Casimir bounds for a Heisenberg magnet on a graph of six sites and seven bonds

Site i has spin sᵢ and spin vector Sᵢ (ħ = 1). Enclose the lowest eigenvalue E₀ of
  (a) H = S₁·S₂ + 3S₁·S₃ + S₂·S₄ + 3S₃·S₅ + 2S₃·S₆ + S₄·S₅ + 3S₄·S₆, with all spins 1/2
  (b) H = 3S₁·S₂ + 2S₁·S₃ + 2S₂·S₄ + 2S₃·S₅ + 3S₃·S₆ + 2S₄·S₅ + 3S₄·S₆, with all spins 1
  (c) H = 2S₁·S₂ + S₁·S₃ + S₂·S₄ + 2S₃·S₅ + 2S₃·S₆ + 2S₄·S₅ + 2S₄·S₆, with all spins 1/2
  (d) H = S₁·S₂ + S₁·S₃ + S₂·S₄ + S₃·S₅ + S₃·S₆ + S₄·S₅ + S₄·S₆, with all spins 1/2

Bounds are rounded outwards (lower ones down, upper ones up). Percentages come from the rounded numbers as printed.

(a) Giving each term its own lowest eigenvalue, E₀ ≥ −21/2. Larger blocks can do better, and the addition of angular momenta solves some of them.

If the spins of two groups of sites add up to p ≥ q, the scalar product of their spin vectors is at least −q(p + 1). Allowing stars (a site with some of its neighbours), write H as the sum of the left sides in
  S₁·S₂ ≥ −(1/2)·(3/2) = −3/4
  2S₄·S₆ ≥ −2·(1/2)·(3/2) = −3/2
  S₃·(S₁ + S₅) ≥ −(1/2)·2 = −1
  2S₃·(S₁ + S₅ + S₆) ≥ −2·(1/2)·(5/2) = −5/2
  S₄·(S₂ + S₅ + S₆) ≥ −(1/2)·(5/2) = −5/4
The shared terms add up: 2 + 1 = 3 for S₄·S₆; 1 + 2 = 3 for S₁·S₃, S₃·S₅. So E₀ ≥ −7. Allowing bipartite blocks (two groups with every bond between them) gains nothing.

For an upper bound, take 3a + 2b + c, where a = (1,2)(3,5)(4,6), b = (1,3)(2,5)(4,6), c = (1,2)(3,6)(4,5) are products of singlets (↑↓ − ↓↑)/√2. Between two of them, Sᵢ·Sⱼ is −3/4 or 3/4 times the overlap if their bonds link i to j in an odd or even number of steps, and otherwise 0. So
  ⟨a|H|a⟩ = (3/4)(−1 − 3 − 3) = −21/4
  ⟨a|b⟩ = 1/2, ⟨a|H|b⟩ = (3/8)(−1 − 3 − 3 − 3) = −15/4
  ⟨a|c⟩ = 1/2, ⟨a|H|c⟩ = (3/8)(−1 − 3 − 2 − 1 − 3) = −15/4
  ⟨b|H|b⟩ = (3/4)(−3 − 3) = −9/2
  ⟨b|c⟩ = 1/4, ⟨b|H|c⟩ = (3/16)(−1 − 3 + 1 − 3 − 2 − 1 − 3) = −9/4
  ⟨c|H|c⟩ = (3/4)(−1 − 2 − 1) = −3
and ⟨H⟩ = [9·(−21/4) + 12·(−15/4) + 6·(−15/4) + 4·(−9/2) + 4·(−9/4) − 3]/[9 + 12·(1/2) + 6·(1/2) + 4 + 4·(1/4) + 1] = −193/32 ≤ −6.0312.

Hence −7 ≤ E₀ ≤ −6.0312, a gap of 16% of the trial energy's depth below the spectrum's mean (at 0). Numerically (uncertified) E₀ ≈ −6.0375, so the lower bound has over 99% of the slack.

(b) Term by term, E₀ ≥ −34.

Allowing stars, write H as the sum of the left sides in
  3S₁·S₂ ≥ −3·1·2 = −6
  2S₃·(S₁ + S₅ + S₆) ≥ −2·1·4 = −8
  2S₄·(S₂ + S₅ + S₆) ≥ −8
  S₆·(S₃ + S₄) ≥ −1·3 = −3
Here 2 + 1 = 3 for S₃·S₆, S₄·S₆. So E₀ ≥ −25. Allowing bipartite blocks gains nothing.

For an upper bound, take the state with
  S₅ + S₆ (spin 2) and S₃ + S₄ (spin 2) coupled to spin 0, with scalar product −6
  the singlet S₁·S₂ = −2
In a group of sites at its largest spin p, Sᵢ acts as sᵢ/p times the group's spin, and an inner bond gives sᵢsⱼ. A bond between separate factors of the state gives ⟨Sᵢᶻ⟩⟨Sⱼᶻ⟩. This gives ⟨H⟩ = 3·(−2) + 2·(−3/2) + 3·(−3/2) + 2·(−3/2) + 3·(−3/2) = −21.

Hence −25 ≤ E₀ ≤ −21, a gap of 19% of the trial energy's depth below the spectrum's mean (at 0). Numerically E₀ ≈ −21.4620, so the lower bound has 88% of the slack.

(c) Term by term, E₀ ≥ −9.

Allowing stars, write H as the sum of the left sides in
  2S₁·S₂ ≥ −2·(1/2)·(3/2) = −3/2
  S₃·(S₁ + S₅ + S₆) ≥ −(1/2)·(5/2) = −5/4
  S₄·(S₂ + S₅ + S₆) ≥ −5/4
  S₅·(S₃ + S₄) ≥ −1
  S₆·(S₃ + S₄) ≥ −1
Here 1 + 1 = 2 for S₃·S₅, S₃·S₆, S₄·S₅, S₄·S₆. So E₀ ≥ −6. Allowing bipartite blocks gains nothing.

For an upper bound, take the state with
  S₅ + S₆ (spin 1) and S₃ + S₄ (spin 1) coupled to spin 0, with scalar product −2
  the singlet S₁·S₂ = −3/4
This gives ⟨H⟩ = 2·(−3/4) + 2·(−1/2) + 2·(−1/2) + 2·(−1/2) + 2·(−1/2) = −11/2 = −5.5.

Hence −6 ≤ E₀ ≤ −5.5, a gap of 9.1% of the trial energy's depth below the spectrum's mean (at 0). Numerically E₀ ≈ −5.5414, so the lower bound has 92% of the slack.

(d) Term by term, E₀ ≥ −21/4.

Allowing stars, write H as the sum of the left sides in
  S₁·S₂ ≥ −(1/2)·(3/2) = −3/4
  S₃·(S₁ + S₅ + S₆) ≥ −5/4
  S₄·(S₂ + S₅ + S₆) ≥ −5/4
So E₀ ≥ −13/4 = −3.25. Allowing bipartite blocks gains nothing.

For an upper bound, take 4a + 3b − c, where a = (1,2)(3,5)(4,6), b = (1,2)(3,6)(4,5), c = (1,5)(2,6)(3,4). Between two of them, Sᵢ·Sⱼ is −3/4 or 3/4 times the overlap if their bonds link i to j in an odd or even number of steps, and otherwise 0. So
  ⟨a|H|a⟩ = (3/4)(−1 − 1 − 1) = −9/4
  ⟨a|b⟩ = 1/2, ⟨a|H|b⟩ = (3/8)(−1 − 1 − 1 − 1 − 1) = −15/8
  ⟨a|c⟩ = 1/4, ⟨a|H|c⟩ = (3/16)(−1 + 1 + 1 − 1 + 1 + 1 − 1) = 3/16
  ⟨b|H|b⟩ = (3/4)(−1 − 1 − 1) = −9/4
  ⟨b|c⟩ = −1/4, ⟨b|H|c⟩ = (−3/16)(−1 − 1 − 1 + 1 − 1 − 1 + 1) = 9/16
  ⟨c|H|c⟩ = (3/4)(0) = 0
and ⟨H⟩ = [16·(−9/4) + 24·(−15/8) − 8·(3/16) + 9·(−9/4) − 6·(9/16)]/[16 + 24·(1/2) − 8·(1/4) + 9 − 6·(−1/4) + 1] = −2.83.

Hence −3.25 ≤ E₀ ≤ −2.83, a gap of 15% of the trial energy's depth below the spectrum's mean (at 0). Numerically E₀ ≈ −2.8311, so the lower bound has over 99% of the slack.